A random-field ferromagnet on the square-octagon lattice, repeating every 16 sites

The infinite square-octagon lattice consists of the integer points (x, y) with exactly one coordinate divisible by 3, with metric R² = x² + y². Spins σ = ±1 have H = −Σ J σσ′ − Σ η σ, with bonds on the pairs at R² = 1 and those at 2. The couplings have periods (6,0) and (0,6). A cell's sites are a (1,0), b (2,0), c (4,0), d (5,0), e (0,1), f (3,1), g (0,2), h (3,2), i (1,3), j (2,3), k (4,3), l (5,3), m (0,4), n (3,4), o (0,5), p (3,5). Two letters name a bond, which may cross into the next cell. Unless listed, J = 1 and η = 0.

Sample 1: η = −1 on h, n; η = 1 on b, g; η = −2 on e; η = 2 on j; η = −3 on d, o, p; η = 3 on f, k.
Sample 2: η = −1 on g, k, n, o; η = 1 on c; η = −2 on j; η = 2 on i, m; η = −3 on f.
Sample 3: η = −1 on b, h, i, p; η = −2 on f; η = 2 on c, d; η = −3 on l.
Sample 4: η = −1 on i; η = −2 on e, o; η = 2 on c, g, l; η = −3 on b, h, n; η = 3 on d, m.

Bound each sample's ground-state energy per cell, E₀, over all configurations of the infinite lattice.

Per cell, E = −S + 2W, where S is the sum of the strengths |J| and |η|, and W is that sum over the broken (positive) terms. A path of bonds between opposite fields, written [a…b], must break a bond or an end's field. If such paths are weighted so that those through each term add to at most its strength, their total weight is at most W. Those tried here repeat no letter and have at most 6 terms.

Sample 1 has S = 47. Its shortest candidates have 3 terms ([bp], [eg], [fh], [hj], [hk], [jn], [kn]), and the best weights give W ≥ 4. Breaking bp, eg, h, n in every cell (a single letter is a field) would pay for these, but gives [bae] no break. Allowing up to 4, 5 terms (17, 46 candidates) gives 7, 8.
The certificate puts weight 1 on [bp], [eg], [hk], [jn], [dcf], [knp], [eabf], [klmo]. So E₀ ≥ −47 + 2·8 = −31.
Setting σ = −1 only on a, c, d, e, o, p breaks ab, bp, cf, eg, mo, np, h, n, so W = 8 and E₀ = −31. The shortest paths proved 50% of W. A ground state can break terms with spare strength only at zero density, and here these are ao, cp, de, do, fh, gi, gl, hj, ij, im, d, f, j, o, p.

Sample 2 has S = 38. Its shortest candidates have 3 terms ([cf], [gi], [ij], [mo]), and the best weights give W ≥ 4. Breaking cf, gi, ij, mo in every cell would pay for these, but gives [cdo] no break. Allowing up to 4 terms (12 candidates) gives 5.
The certificate puts weight 1 on [cf], [gi], [ij], [mo], [klm]. So E₀ ≥ −38 + 2·5 = −28.
Setting σ = −1 on the whole cell breaks c, i, m, so W = 5 and E₀ = −28. The shortest paths proved 80% of W. Strength is spare on ab, ae, ao, bf, bp, cd, cp, de, do, eg, fh, gl, hj, hk, im, jn, kn, np, f, j, n.

Sample 3 has S = 37. Its shortest candidates have 3 terms ([cf], [cp]), and the best weights give W ≥ 2. Breaking cf, cp in every cell would pay for these, but gives [baed] no break. Allowing up to 4, 5 terms (7, 18 candidates) gives 2, 4.
The certificate puts weight 1 on [cf], [cp], [baed], [domi]. So E₀ ≥ −37 + 2·4 = −29.
Setting σ = +1 only on c, d breaks cf, cp, de, do, so W = 4 and E₀ = −29. The shortest paths proved 50% of W. Strength is spare on ao, bf, bp, cd, eg, fh, gi, gl, hj, hk, ij, jn, kl, kn, lm, np, f, h, l.

Sample 4 has S = 50. Its shortest candidates have 3 terms ([de], [do], [eg], [gi], [im], [mo]), and the best weights give W ≥ 5. Breaking de, do, eg, mo, i in every cell would pay for these, but gives [bpc] no break. Allowing up to 4, 5 terms (18, 48 candidates) gives 8, 9.
The certificate puts weight 1 on [do], [de], [eg], [im], [mo], [bpc], [bfc], [lkn], [gijh]. So E₀ ≥ −50 + 2·9 = −32.
Setting σ = +1 only on c, d, g, l, m breaks cf, cp, de, do, eg, gi, im, kl, mo, so W = 9 and E₀ = −32. The shortest paths proved 56% of W. Strength is spare on ab, ae, ao, cd, fh, gl, hk, jn, lm, np, b, d, h, l, m, n.

All this took 0.08 s.